9 repelling beads joined by 11 springs

Classical beads a to i move in three dimensions. Each of the springs ab, bc, bg, cd, cf, de, dh, ef, ei, fg, gh has the energy r²/2, and each of the 36 pairs of beads adds 1/r², r being their distance. Springs can cross. Enclose the lowest energy E₀.

Bounds are rounded outwards (lower ones down, upper ones up), the best c down, and energies in other dimensions up. Gaps come from the printed bounds.

For any w > 0, 1/r² ≥ m(w) − wr²/2 with m = √(2w), and equality at w = 2/r⁴. Giving each pair a weight w leaves Σ m(w) plus a quadratic form in the positions, with the matrix Ω = L − L(w), where L is the springs' graph Laplacian and L(w) that of the weights. So Ω ⪰ 0 proves E₀ ≥ Σ m(w).

Equal weights. The degrees are 1, 3, 3, 3, 3, 3, 3, 2, 1, and det(λ − L) = λ(λ⁴ − 11λ³ + 39λ² − 51λ + 17)(λ⁴ − 11λ³ + 41λ² − 59λ + 27). Its lowest nonzero root, 0.4968, must cover the eigenvalue 9w of L(w), so w = 0.0552 and E₀ ≥ 11.96.

Paths. There are 11, 15, 7, 2, 1 pairs at graph distances D = 1, 2, 3, 4, 5. Try w = c/D⁴. By Cauchy–Schwarz a pair's r² is at most D times the sum of r² along a shortest path, so it loads each spring there by c/D³, shared equally among such paths. The loads, divided by c, are
bc ef: 1 + 3/8 + (13/6)/27 + (4/3)/64 + (2/3)/125 = 1.4814
bg cd de fg: 1 + 3/8 + (11/6)/27 + (2/3)/64 + (1/3)/125 = 1.456
dh gh: 1 + 3/8 + 1/27 = 1.412
ab ei: 1 + 2/8 + 3/27 + 1/64 + 1/125 = 1.3847
cf: 1 + 2/8 + (4/3)/27 + (2/3)/64 + (1/3)/125 = 1.3125
Loads up to 1 keep Ω ⪰ 0, so c ≈ 0.6750. The unrounded c gives m ≈ 1.1619, 0.2905, 0.1291, 0.0726, 0.0465 and E₀ ≥ 18.23. Testing Ω directly allows c = 0.736, for 19.03.

Free weights. E is convex in the Gram matrix of the beads, so its minimum in 8 dimensions is easy to find, and its unrounded distances give the best w, here rounded down.
pairs | D | r | w | m
ab ei | 1 | 1.304 | 0.691 | 1.1756
bc ef | 1 | 1.378 | 0.554 | 1.0526
bg de | 1 | 1.370 | 0.568 | 1.0658
cd fg | 1 | 1.389 | 0.538 | 1.0373
cf | 1 | 1.309 | 0.681 | 1.1670
dh gh | 1 | 1.353 | 0.597 | 1.0927
ac fi | 2 | 2.555 | 0.0469 | 0.3063
ag di | 2 | 2.538 | 0.0482 | 0.3105
bd eg | 2 | 2.467 | 0.054 | 0.3286
bf ce | 2 | 2.002 | 0.124 | 0.4980
bh eh | 2 | 2.312 | 0.07 | 0.3742
cg df | 2 | 1.617 | 0.292 | 0.7642
ch fh | 2 | 2.005 | 0.123 | 0.4960
dg | 2 | 1.938 | 0.141 | 0.5310
ad gi | 3 | 3.720 | 0.0104 | 0.1442
af ci | 3 | 3.236 | 0.0182 | 0.1908
ah hi | 3 | 3.480 | 0.0136 | 0.1649
be | 3 | 3.152 | 0.0202 | 0.2010
ae bi | 4 | 4.426 | 0.00521 | 0.1021
ai | 5 | 5.677 | 0.00192 | 0.0620
Ω has the diagonal 0.165, 0.914, 0.623, 0.751, 0.914, 0.623, 0.751, 0.393, 0.165, and exact elimination finds only the positive pivots 0.165, 0.333, 0.225, 0.07, 0.390, 0.08, 0.004, 0.0009. So E₀ ≥ 20.168. Weights of 14 digits (<0.01 s) give 20.181725, and with the best of 150 descents in 3D,
20.181725 ≤ E₀ ≤ 20.181726.

Relative to the upper bound, the gap is 41% with equal weights, 9.7% with paths, 5.7% with the best c and under 0.0001% with free weights. The relaxed optimum spans 3 dimensions (numerically), with Σx² = 22.2, 3.76, 1.63 along its principal axes. The best energies found in 1D (29.6899) and in 2D (21.0236) obey the same bound.